Levels of the one-dimensional well (1 + x⁴)e^(−x²), from integrals of the potential

On the whole line, H = −d²/dx² − g v(x), with v = (1 + x⁴)e^(−x²). Write its levels as −κ², with κ₁ > κ₂ > …. Bound κ₁ for g = 0.1, 0.3, 0.85, 1.5, 3 and 8, using only integrals of v and its derivatives. Relative errors are in brackets.

Bounds are rounded outwards (lower ones down, upper ones up). Percentages come from the printed numbers.

The Faddeev–Zakharov trace identities say that Σκ = I₁ + m₀, Σκ³ = I₃ − 3m₂, Σκ⁵ = I₅ + 5m₄ and Σκ⁷ = I₇ − 7m₆. The I are the Korteweg–de Vries integrals below, and mₙ = −∫₀^∞ kⁿ ln|t(k)| dk/π, where t is the transmission amplitude. Since |t| ≤ 1, the mₙ are moments of a positive measure, and dropping them gives bounds that alternate in direction.

Here v′ = (−2x + 4x³ − 2x⁵)e^(−x²) and v″ = 2(−1 + 8x² − 9x⁴ + 2x⁶)e^(−x²). Over the whole line, and enclosed in interval arithmetic,
∫v = 7√π/4 ≈ 3.10179424
∫v² = 457√2 √π/512 ≈ 2.23736157
∫v³ = 2965√3 √π/5184 ≈ 1.7558818
∫v⁴ = 27191569√π/33554432 ≈ 1.4363468
∫v′² = 193√2 √π/512 ≈ 0.94488136
∫vv′² = 1177√3 √π/7776 ≈ 0.46468192
∫v″² = 987√2 √π/512 ≈ 4.8321135

I₁ = (1/4)∫gv ≈ 0.77544856g
I₃ = (3/16)∫g²v² ≈ 0.41950529g²
I₅ = (5/32)∫(g³v³ − g²v′²/2) ≈ 0.27435653g³ − 0.073818856g²
I₇ = (35/256)∫(g⁴v⁴ − 2g³vv′² + g²v″²/5) ≈ 0.19637554g⁴ − 0.12706146g³ + 0.13212810g²

For g ≤ 0.85 there is exactly one level: I₁ > 0 requires one, a wall at x = 0 removes at most one, and a validated node count finds none on either side of it. So κ₁ lies above I₁ and I₅^(1/5) (if I₅ > 0), and below I₃^(1/3) and I₇^(1/7). Cauchy–Schwarz does better: m₂² ≤ m₀m₄ raises the lower bound, and m₄² ≤ m₂m₆ lowers the upper one. Errors are measured from the middle of the node count's interval.
- g = 0.1: the four integrals are about 0.0775449, 0.00419505, −0.000463832 and 0.00121386. So κ₁ is above 0.077 (41%), and below 0.162 (23%) and 0.384 (192%). Cauchy–Schwarz leaves 0.091 (31%) to 0.159 (21%), and node counting gives 0.1314 < κ₁ < 0.1315.
- g = 0.3: the four integrals are about 0.232635, 0.0377555, 0.000763929 and 0.0100515. So κ₁ is above 0.232 (28%) and 0.238 (26%), and below 0.336 (4.9%) and 0.519 (62%). Cauchy–Schwarz leaves 0.293 (8.5%) to 0.333 (3.9%), and node counting gives 0.3203 < κ₁ < 0.3204.
- g = 0.85: the four integrals are about 0.659131, 0.303093, 0.115155 and 0.119940. So κ₁ is above 0.6591 (1.1%) and 0.649 (2.6%), and below 0.6718 (0.84%) and 0.739 (11%). Cauchy–Schwarz leaves 0.6637 (0.38%) to 0.6684 (0.32%), and node counting gives 0.66623 < κ₁ < 0.66624.

With any number of levels, κ₁³ ≤ I₃, κ₁⁷ ≤ I₇ and κ₁² ≥ I₅/I₃. If κ₁³ has to exceed I₃/2, then κ₁⁵ + (I₃ − κ₁³)^(5/3) ≥ I₅ is stronger.
- g = 1.5: the four integrals are about 1.16317, 0.943887, 0.759861 and 0.862607. So κ₁ is below 0.981 (2.7%) and 0.980 (2.6%), and above 0.897 (6.1%) and 0.939 (1.7%). As I₁ exceeds the best upper bound, there are at least two levels. Node counting gives 0.9550 < κ₁ < 0.9551, and numerically κ ≈ 0.9550 and 0.3533, whose cubes make up 97% of I₃.
- g = 3: the four integrals are about 2.32635, 3.77555, 6.74326 and 13.6649. So κ₁ is below 1.56 (8.2%) and 1.453 (0.76%), and above 1.33 (7.8%) and 1.429 (0.90%). As I₁ exceeds the best upper bound, there are at least two levels. Node counting gives 1.4420 < κ₁ < 1.4421, and numerically κ ≈ 1.442 and 0.9024, whose cubes make up 99% of I₃.
- g = 8: the four integrals are about 6.20359, 26.8483, 135.746 and 747.755. So κ₁ is below 3.00 (20%) and 2.574 (3.1%), and above 2.24 (10%). As I₁ exceeds twice the best upper bound, there are at least three levels. Node counting gives 2.4976 < κ₁ < 2.4977, and numerically κ ≈ 2.498, 1.997, 1.470 and 0.4233, whose cubes make up 99.8% of I₃.